OH⁸⁺ at a bond length of 0.15: bounding the mean inverse distance from the nucleus of charge 8 from both sides by a moment bootstrap

An electron moves around two fixed nuclei on the z axis: A, of charge 8, at z = −0.075, and B, of charge 1, at z = 0.075. Its distances are a from A and b from B. E is the ground-state energy. In atomic units, without the constant Coulomb energy between A and B,
  H = −∇²/2 + V, with V = −8/a − 1/b.
Take it as known from a trial state that E ≤ −37.4986. The trial state's other means are not bounds, however. The task is to bound the mean inverse distance from the nucleus of charge 8 in the exact state, without a basis set.

The configurations are |a − b| ≤ 0.15 ≤ a + b. Let c = (a² + b² − 0.0225)/(2ab), the cosine of the angle between the directions to A and B. The lowest state is unique and has no nodes, so it is a function of a and b. With Δ = ∇²,
  |∇a|² = 1, |∇b|² = 1, ∇a·∇b = c, Δa = 2/a, Δb = 2/b.
The quantity to bound is the mean of O = 1/a. In the trial state, which comes from a large variational calculation, this mean is about 8.28 (computed).

Let ψ be the lowest state, ⟨X⟩ the mean of X with weight |ψ|², and g = ∇ ln ψ. For any function f, ⟨f(H − E)⟩ = 0, which after integrating by parts reads
  ⟨f|g|²/2 + f(V − E) − Δf/4⟩ = 0.
For any vector field Y, integrating by parts gives
  ⟨Y·g + div Y/2⟩ = 0,
where div(h∇v) = ∇h·∇v + hΔv. Here Y and ∇f must stay bounded near the charges, have no jumps, and grow at most like a power, so that no boundary term is left. The bootstrap keeps a few of these identities, forgets that they come from a wave function, and allows any probability distribution of the configuration and of g that satisfies them. The bound is the most extreme mean of any allowed distribution. An identity that this distribution already satisfies can't improve it alone. One that it violates may not either, if other distributions tie with it. To prove a bound, add the identities with multipliers, so that f and Y become sums. Completing the square in g gives
  ⟨f(V − E) − Δf/4 + div Y/2 − |Y|²/(2f)⟩ ≤ 0, provided that f ≥ 0.
As f ≥ 0, this stays true with E raised to −37.4986. Call the function in these brackets U. Then if O + U ≥ C everywhere, ⟨O⟩ ≥ C, and if O − U ≤ C everywhere, ⟨O⟩ ≤ C. “Proved” means that this was verified rigorously for all configurations by Bernstein subdivision. Proved bounds are rounded outwards. Limits are for ε → 0⁺, and a vanishing probability can still add to a mean that is large there. The distributions are rounded, so they meet even the kept identities only to within about 3% of their terms.

Each round scans a list of 26 simple identities (27 for the upper bound) for single additions, taking each f with its matching Y. It also looks for groups, by adding all the identities up to some degree and, if they gain, dropping the least useful in turn. It sets aside additions that gain too little, are numerically doubtful, or would bring more than 6 new identities or 14 in all. Of the rest it keeps the one with the largest estimate of ln(old gap/new gap)/(n + 1), even if another has a better bound. Here n is the number of identities added, and the gap is to the trial state's mean of O. Any other additions shown are picked afterwards, and only if their bounds are worse and don't nearly tie. The tests on the distributions also come afterwards, and play no part in the choice.

First the lower bound. Start with (1), (2) and (3):
  (1) f = 1: ⟨|g|²⟩/2 − 8⟨1/a⟩ − ⟨1/b⟩ − E = 0.
  (2) Y = ∇a: ⟨∇a·g⟩ + ⟨1/a⟩ = 0.
  (3) Y = ∇b: ⟨∇b·g⟩ + ⟨1/b⟩ = 0.
With f = 0.4 and Y = 2.2∇a + 0.4∇b, ⟨O⟩ ≥ 6.54 is proved.
The allowed distribution with the smallest ⟨O⟩ is about this one (computed), which no wave function has:
  probability 1 at a = 0.2, b = 0.35 (on the axis, on the side of A), with g = −5.5∇a − ∇b
  probability 3.7ε at a = 0.15 + ε, b = ε (at B), with g = −5.5∇a − ∇b
  probability 1.5ε at a = ε, b = 0.15 + ε (at A), with g = −5.5∇a − ∇b

Round 1. Some of the candidate identities, tested on this distribution with E = −37.4986:
  (4) f = a: ⟨a|g|²⟩/2 − ⟨1/a⟩/2 − 8 − ⟨a/b⟩ − E⟨a⟩ = 0.
    Here the left side is 4.23 − 3.25 − 8.00 − 1.13 + 7.50 ≈ −0.65.
  (5) Y = a∇b: ⟨a∇b·g⟩ + ⟨a/b⟩ + ⟨c⟩/2 = 0.
    Here the left side is −1.30 + 1.13 + 0.50 ≈ 0.33.
  (6) Y = a∇a: ⟨a∇a·g⟩ + 3/2 = 0.
    Here the left side is −1.30 + 1.50 ≈ 0.20.
  (7) f = b²: ⟨b²|g|²⟩/2 − 3/2 − 8⟨b²/a⟩ − ⟨b⟩ − E⟨b²⟩ = 0.
    Here the left side is 2.59 − 1.50 − 5.17 − 0.35 + 4.59 ≈ 0.16.
  (8) Y = b²∇a: ⟨b²∇a·g⟩ + ⟨b²/a⟩ + ⟨bc⟩ = 0.
    Here the left side is −0.796 + 0.646 + 0.350 ≈ 0.200.
  (9) Y = b²∇b: ⟨b²∇b·g⟩ + 2⟨b⟩ = 0.
    Here the left side is −0.796 + 0.700 ≈ −0.096.
  (10) f = a²: ⟨a²|g|²⟩/2 − 3/2 − ⟨a²/b⟩ − 8⟨a⟩ − E⟨a²⟩ = 0.
    Here the left side is 0.85 − 1.50 − 0.20 − 1.60 + 1.50 ≈ −0.95.
  (11) Y = a²∇a: ⟨a²∇a·g⟩ + 2⟨a⟩ = 0.
    Here the left side is −0.260 + 0.400 ≈ 0.140.
  (12) Y = a²∇b: ⟨a²∇b·g⟩ + ⟨a²/b⟩ + ⟨ac⟩ = 0.
    Here the left side is −0.260 + 0.198 + 0.200 ≈ 0.138.
Adding identities to those kept so far would give (computed):
  (4), (5) and (6): ⟨O⟩ ≥ 7.89
  (7), (8) and (9): no gain (meaning under about 1% of what is left to gain)
  (10), (11) and (12): no gain
Keep (4), (5) and (6). Leaving one of them out would give, for example (computed):
  (4) and (5) alone: ⟨O⟩ ≥ 6.81
  (4) and (6) alone: ⟨O⟩ ≥ 7.06
With f = 0.003 + 1.71a and Y = (13a − 0.07)∇a + (0.006 + 1.7a)∇b, ⟨O⟩ ≥ 7.87 is proved.
One more round was tried, but did not end in a better proved bound.

Now the upper bound. Start with (1), (2) and (3).
With f = 0.4 and Y = 4.2∇a + 0.4∇b, ⟨O⟩ ≤ 11.5 is proved.
The allowed distribution with the largest ⟨O⟩ is about this one (computed), which no wave function has:
  probability 1 at a = 0.2, b = 0.35 (on the axis, on the side of A), with g = −10.5∇a − ∇b
  probability 8.6ε at a = 0.15 + ε, b = ε (at B), with g = −10.5∇a − ∇b
  probability 6.5ε at a = ε, b = 0.15 + ε (at A), with g = −10.5∇a − ∇b

Round 1. Some of the candidate identities, tested on this distribution with E = −37.4986:
  (13) f = b: ⟨b|g|²⟩/2 − ⟨1/b⟩/2 − 1 − 8⟨b/a⟩ − E⟨b⟩ = 0.
    Here the left side is 23.1 − 5.7 − 1.0 − 21.8 + 13.1 ≈ 7.7.
  (14) Y = b∇a: ⟨b∇a·g⟩ + ⟨b/a⟩ + ⟨c⟩/2 = 0.
    Here the left side is −4.03 + 2.73 + 0.50 ≈ −0.80.
  (6) as above.
    Here the left side is −2.30 + 1.50 ≈ −0.80.
  (7) as above.
    Here the left side is 8.10 − 1.50 − 6.07 − 0.35 + 4.59 ≈ 4.77.
  (8) as above.
    Here the left side is −1.41 + 0.76 + 0.35 ≈ −0.30.
  (9) as above.
    Here the left side is −1.41 + 0.70 ≈ −0.71.
  (4) as above.
    Here the left side is 13.2 − 5.8 − 8.0 − 1.9 + 7.5 ≈ 5.0.
  (15) f = b³: ⟨b³|g|²⟩/2 − 3⟨b⟩ − 8⟨b³/a⟩ − ⟨b²⟩ − E⟨b³⟩ = 0.
    Here the left side is 2.84 − 1.05 − 1.89 − 0.12 + 1.61 ≈ 1.39.
  (16) Y = b³∇a: ⟨b³∇a·g⟩ + ⟨b³/a⟩ + 3⟨b²c⟩/2 = 0.
    Here the left side is −0.493 + 0.236 + 0.184 ≈ −0.073.
  (17) Y = b³∇b: ⟨b³∇b·g⟩ + 5⟨b²⟩/2 = 0.
    Here the left side is −0.493 + 0.306 ≈ −0.187.
  (10) as above.
    Here the left side is 2.65 − 1.50 − 0.31 − 1.60 + 1.50 ≈ 0.74.
  (11) as above.
    Here the left side is −0.460 + 0.400 ≈ −0.060.
  (12) as above.
    Here the left side is −0.460 + 0.308 + 0.200 ≈ 0.048.
  (18) Y = b∇b: ⟨b∇b·g⟩ + 3/2 = 0.
    Here the left side is −4.03 + 1.50 ≈ −2.53.
Adding identities to those kept so far would give (computed):
  (7), (8) and (9): ⟨O⟩ ≤ 10.7
  (4), (6), (13) and (14): ⟨O⟩ ≤ 9.3
  (15), (16) and (17): ⟨O⟩ ≤ 11.3
  (10), (11) and (12): ⟨O⟩ ≤ 10.2
  (13), (14) and (18): ⟨O⟩ ≤ 10.5
Keep (4), (6), (13) and (14). Leaving one of them out would give, for example (computed):
  (6), (13) and (14) alone: ⟨O⟩ ≤ 10.9
  (4), (13) and (14) alone: no gain
With f = 0.576 − 1.7a + 1.7b and Y = (4.6 − 15a + 15b)∇a + 1.2∇b, ⟨O⟩ ≤ 9.29 is proved.

Round 2. Adding identities to those kept so far would give (computed):
  (18): ⟨O⟩ ≤ 9.08
  (5): ⟨O⟩ ≤ 9.18
  (7), (8) and (9): ⟨O⟩ ≤ 8.56
Keep (7), (8) and (9). Leaving one of them out would give, for example (computed):
  (7) and (9) alone: ⟨O⟩ ≤ 8.78
  (7) and (8) alone: ⟨O⟩ ≤ 8.62
With f = 1.267 − 2.34a − 0.58b + 3.1b² and Y = (9.4 − 20a + 0.3b + 18b²)∇a + (0.63 + 4b²)∇b, ⟨O⟩ ≤ 8.58 is proved.
The allowed distribution with the largest ⟨O⟩ is about this one (computed), which no wave function has:
  probability 0.547 at a = 0.086, b = 0.164 (on the side of A), with g = −7.79∇a − 0.7∇b
  probability 0.24 at a = 0.183, b = 0.283 (on the side of A), with g = −7.87∇a − ∇b
  probability 0.1 at a = 0.53, b = 0.38 (on the axis, on the side of B), with g = −5.96∇a − 4.75∇b
  probability 0.099 at a = 0.16, b = 0.31 (on the axis, on the side of A), with g = −7.94∇a − ∇b
  probability 0.014 at a = 0.16, b = 0.01 (on the axis, on the side of B), with g = −6.99∇a − 0.71∇b

Round 3. Some of the candidate identities, tested on this distribution with E = −37.4986:
  (5) as above.
    Here the left side is −1.26 + 0.86 + 0.33 ≈ −0.07.
  (18) as above.
    Here the left side is −1.58 + 1.50 ≈ −0.08.
Adding identities to those kept so far would give (computed):
  (5): ⟨O⟩ ≤ 8.531
  (18): ⟨O⟩ ≤ 8.452
Keep (18). With f = 1.2623 − 2.11a − 0.01b + 1.2b² and Y = (9.45 − 18a + 4.9b + 3b²)∇a + (0.97 − 2b + 4b²)∇b, ⟨O⟩ ≤ 8.458 is proved.
The allowed distribution with the largest ⟨O⟩ is about this one (computed), which no wave function has:
  probability 0.59 at a = 0.087, b = 0.161 (on the side of A), with g = −7.9∇a − 0.68∇b
  probability 0.23 at a = 0.2, b = 0.35 (on the axis, on the side of A), with g = −8.06∇a − 0.77∇b
  probability 0.12 at a = 0.49, b = 0.34 (on the axis, on the side of B), with g = −7.27∇a − 2.1∇b
  probability 0.045 at a = 0.19, b = 0.04 (on the axis, on the side of B), with g = −7.22∇a − ∇b
  probability 0.015 at a = 0.43, b = 0.32 (on the side of B), with g = −7.55∇a − 1.6∇b

Round 4. Some of the candidate identities, tested on this distribution with E = −37.4986:
  (19) Y = ab∇b: ⟨ab∇b·g⟩ + 3⟨a⟩/2 + ⟨bc⟩/2 = 0.
    Here the left side is −0.382 + 0.257 + 0.082 ≈ −0.043.
  (15) as above.
    Here the left side is 0.695 − 0.669 − 0.707 − 0.059 + 0.658 ≈ −0.082.
  (16) as above.
    Here the left side is −0.156 + 0.088 + 0.074 ≈ 0.006.
  (17) as above.
    Here the left side is −0.145 + 0.147 ≈ 0.002.
  (5) as above.
    Here the left side is −1.28 + 0.86 + 0.32 ≈ −0.10.
  (11) as above.
    Here the left side is −0.426 + 0.342 ≈ −0.084.
Adding identities to those kept so far would give (computed):
  (19): ⟨O⟩ ≤ 8.434
  (15), (16) and (17): ⟨O⟩ ≤ 8.386
  (5): ⟨O⟩ ≤ 8.440
  (11): ⟨O⟩ ≤ 8.434
Keep (15), (16) and (17). Leaving one of them out would give, for example (computed):
  (15) and (17) alone: no gain
  (15) and (16) alone: ⟨O⟩ ≤ 8.394
With f = 1.1819 − 1.997a + 0.74b − 2.35b² + 3.7b³ and Y = (8.809 − 17a + 12b − 32b² + 40b³)∇a + (1.316 − 6b + 13.5b² − 8b³)∇b, ⟨O⟩ ≤ 8.39 is proved.

Together, 7.87 ≤ ⟨O⟩ ≤ 8.39.